Five protons and six neutrons in the 0f7/2 shell with a Gaussian force: bounds on the lowest I = 3/2, T = 1/2 level

Five protons and six neutrons occupy one j = 7/2 orbit, a finite basis of 16 states, as in the simplest model of ⁵¹Mn on a ⁴⁰Ca core. In MeV,
H = −2 n₀ − 1.36 n₁ − 1.25 n₂ − 1.3 n₃ − 0.66 n₄ − 1.33 n₅ − 0.38 n₆ − 2.65 n₇,
where n_J counts the pairs of angular momentum J = 0, …, 7 (isospin 1 for even J, 0 for odd). The pair energies come, scaled and rounded, from an attraction ∝ exp(−r²/μ²) that acts only in even partial waves, with μ = 1.5 in units of the oscillator length. Bound E, the lowest of the six levels with total spin I = 3/2 and isospin T = 1/2.

Bounds are rounded outwards (lower ones down, upper ones up), and the certificate's collected terms down. Gaps and percentages come from the printed numbers.

⟨H⟩ depends only on the mean n_J ≥ 0, so minimizing it under any conditions that every state obeys bounds E from below. There are 11·10/2 = 55 pairs, so E ≥ 55·(−2.65) = −145.75. Written as a sum over pairs, T² fixes Y = n₀ + n₂ + n₄ + n₆ at T(T + 1)/2 + 3·11·9/8 = 75/2. Likewise I² fixes X = 2 n₁ + 6 n₂ + 12 n₃ + 20 n₄ + 30 n₅ + 42 n₆ + 56 n₇ at I(I + 1) + 11·9·j(j + 1) = 15/4 + 6237/4 = 1563. These sum rules give −98.89, at n₀ = 496/21, n₆ = 583/42 and n₇ = 35/2.

The square of the rank-k multipole operator (k = 2, …, 7) can't be negative. Recoupled into pairs, it is G_k = 11 + 2 Σ R_k(J) n_J ≥ 0, with R_k(J) = −8(−1)^J{7/2 7/2 J; 7/2 7/2 k} (a 6j symbol). The isovector one (k ≥ 1) is G′_k = 33 + 2 (Σ_(J even) − 3 Σ_(J odd)) R_k(J) n_J ≥ 0. The five holes form pairs too. In a channel of w = 2J + 1 (singlet) or 3(2J + 1) (triplet) states, reordering the operators counts h_J = n_J + w(1 − 2·11/16) ≥ 0 of them, so n₀ ≥ 9/8, n₁ ≥ 9/8, n₂ ≥ 45/8, n₃ ≥ 21/8, n₄ ≥ 81/8, n₅ ≥ 33/8, n₆ ≥ 117/8 and n₇ ≥ 45/8. The SO(5) quasi-spin Casimir gives n₀ = [(11 − v)(11 − v)/4 + t(t + 1) − 3/4]/8 at seniority v and reduced isospin t. State counting allows (v, t) = (3, 3/2), (3, 1/2) and (5, 1/2), with n₀ = 19/8, 2 and 9/8, so n₀ ≤ 19/8.

Of these 22 inequalities the minimum violates 14. Each step imposes the violated one that raises the bound most. Only the closest runners-up are named, and bounds come from the unrounded minima.
1. G₇ = 11 − (12870 n₀ − 10010 n₁ + 6006 n₂ − 2730 n₃ + 910 n₄ − 210 n₅ + 30 n₆ − 2 n₇)/6435 is −36.3 there. Imposing G₇ ≥ 0 gives E ≥ −75.27, at n₁ ≈ 0.812, n₂ ≈ 8.80, n₄ ≈ 28.70 and n₇ ≈ 16.69. In its place, G′₁ (which was −87) would give −77.58, n₀ ≤ 19/8 would give −86.04 and G′₃ (which was −51) would give −86.92.
2. G′₂ = 33 + (210 n₀ − 510 n₁ + 98 n₂ − 30 n₃ − 70 n₄ + 330 n₅ − 70 n₆ − 294 n₇)/105 is −28.6 there. Imposing G′₂ ≥ 0 gives E ≥ −68.65, at n₂ ≈ 7.93, n₄ ≈ 26.49, n₅ ≈ 4.76, n₆ ≈ 3.09 and n₇ ≈ 12.74. In its place, n₅ ≥ 33/8 would give −69.87, G′₁ (which was −76) would give −71.16 and n₆ ≥ 117/8 would give −72.21.
3. G′₁ = 33 − (126 n₀ − 354 n₁ + 102 n₂ − 234 n₃ + 46 n₄ − 18 n₅ − 42 n₆ + 294 n₇)/63 is −55.2 there. Imposing G′₁ ≥ 0 gives E ≥ −66.74, at n₀ ≈ 1.54, n₁ ≈ 4.66, n₂ ≈ 16.28, n₅ ≈ 3.44, n₆ ≈ 19.68 and n₇ ≈ 9.40. In its place, n₃ ≥ 21/8 would give −67.30.
4. G₃ = 11 − (462 n₀ + 286 n₁ + 22 n₂ − 186 n₃ − 202 n₄ + 6 n₅ + 238 n₆ − 98 n₇)/231 is −15.8 there. Imposing G₃ ≥ 0 gives E ≥ −65.31, at n₁ ≈ 1.48, n₂ = 65/4, n₃ ≈ 5.52, n₄ ≈ 2.99, n₅ ≈ 0.703, n₆ ≈ 18.26 and n₇ ≈ 9.80. In its place, G′₇ (which was −7.5) would give −65.79.
5. Imposing n₅ ≥ 33/8 gives E ≥ −64.51, at n₀ ≈ 6.75, n₁ ≈ 2.45, n₃ ≈ 2.31, n₄ ≈ 16.70, n₅ = 33/8, n₆ ≈ 14.05 and n₇ ≈ 8.61. In its place, n₄ ≥ 81/8 would give −65.09.
6. Imposing n₀ ≤ 19/8 gives E ≥ −63.59, at n₀ = 19/8, n₁ = 175/96, n₂ ≈ 9.85, n₃ = 271/88, n₄ ≈ 8.94, n₅ = 33/8, n₆ ≈ 16.34 and n₇ ≈ 8.47. In its place, G₅ (which was −18) would give −63.87.
7. Imposing n₄ ≥ 81/8 gives E ≥ −63.57, at n₀ = 19/8, n₁ ≈ 2.57, n₂ ≈ 9.12, n₃ ≈ 2.17, n₄ = 81/8, n₅ = 33/8, n₆ ≈ 15.88 and n₇ ≈ 8.64.
8. Imposing n₃ ≥ 21/8 gives E ≥ −63.43, at n₀ = 19/8, n₁ ≈ 2.193, n₂ ≈ 9.120, n₃ = 21/8, n₄ = 81/8, n₅ = 33/8, n₆ ≈ 15.880 and n₇ ≈ 8.557.
Now all 22 hold, and G₇, G′₂ and G₃ are no longer tight. For a certificate, subtract the conditions with rounded multipliers, collect terms, and give all 55 pairs the lowest coefficient:
H ≥ H − 0.1892 G′₁ − 0.6989 h₅ − 0.605 (19/8 − n₀) − 0.2517 h₄ − 0.2989 h₃ − 1.431 (Y − 75/2) − 0.01215 (X − 1563)
≥ 71.1885 − 2.4476 n₀ − 2.4475 n₁ − 2.4476 n₂ − 2.4475 n₃ − 2.4476 n₄ − 2.4475 n₅ − 2.4475 n₆ − 2.4475 n₇
≥ 71.1885 − 55·2.4476 ≥ −63.43.
Leaving out one group at a time, the linear program falls to −65.06 without the hole pairs, to −64.47 without the G′_k and to −63.87 without seniority, and can spare the even-rank G_k or the odd-rank G_k.

Trial states in this sector bound E from above. One of greatest G₂, with n_J ≈ 1.86, 1.90, 7.91, 3.19, 11.73, 4.93, 16.00, 7.48, gives E ≤ −60.53. The best I = 3/2, T = 1/2 vector in 128 determinants (80 ms), with n_J ≈ 2.20, 1.73, 7.12, 3.12, 12.95, 4.92, 15.23, 7.74, gives E ≤ −61.08. The best vector's excess of 2.35 MeV over −63.43 comes from the certificate's terms (multiplier times value in the unrounded state), led by 0.1892·4.36 for G′₁ (35%), 0.2517·2.83 for h₄ (30%), 0.6989·0.793 for h₅ (24%), 0.2989·0.492 for h₃ (6%) and 0.605·0.173 for (19/8 − n₀) (4%). The other 1% is rounding and smaller terms.

For O of the form a†a†a† (T1) or a†a†a (T2), the three-body terms of O†O + OO† ≥ 0 cancel, which leaves 37 matrix conditions on the n_J, of size ≤ 8. Step 8 violates nine, above all T2 at rank 9/2 and isospin 1/2. That one implies −46 n₀ + 104 n₁ − 43 n₂ + 156 n₃ − 9 n₄ + 51 n₅ + 16 n₆ − 66 n₇ ≥ 0, where step 8 has −55, and this cut alone gives −63.23. With all 37, a minimum (uncertified) has n_J ≈ 2.38, 1.92, 8.70, 3.19, 10.37, 4.13, 16.06, 8.27.
conditions | E ≥ | gap | time
sum rules | −98.89 | 1443% | <1 ms
linear program | −63.43 | 90% | 2 ms
+ T1 | −63.43 | 90% | 20 ms
+ T2 | −62.73 | 63% | 50 ms
Gaps to the upper bound are shares of the 2.62 MeV of binding below −58.46, the mean energy of all T = 1/2 states. So −62.73 ≤ E ≤ −61.08 MeV, with the lower bound from the T2 row, whose own certificate isn't printed.

For 11 nucleons and I = 3/2, each isospin has its own value of Y, and so its own two lower bounds and upper bound:
T | levels | linear program | + T1, T2 | E ≤
1/2 | 6 | −63.43 | −62.73 | −61.08
3/2 | 4 | −60.92 | −59.89 | −58.00
5/2 | 1 | −54.88 | −54.65 | −53.99
This proves that T = 1/2 lies lowest, by at least 1.19 MeV.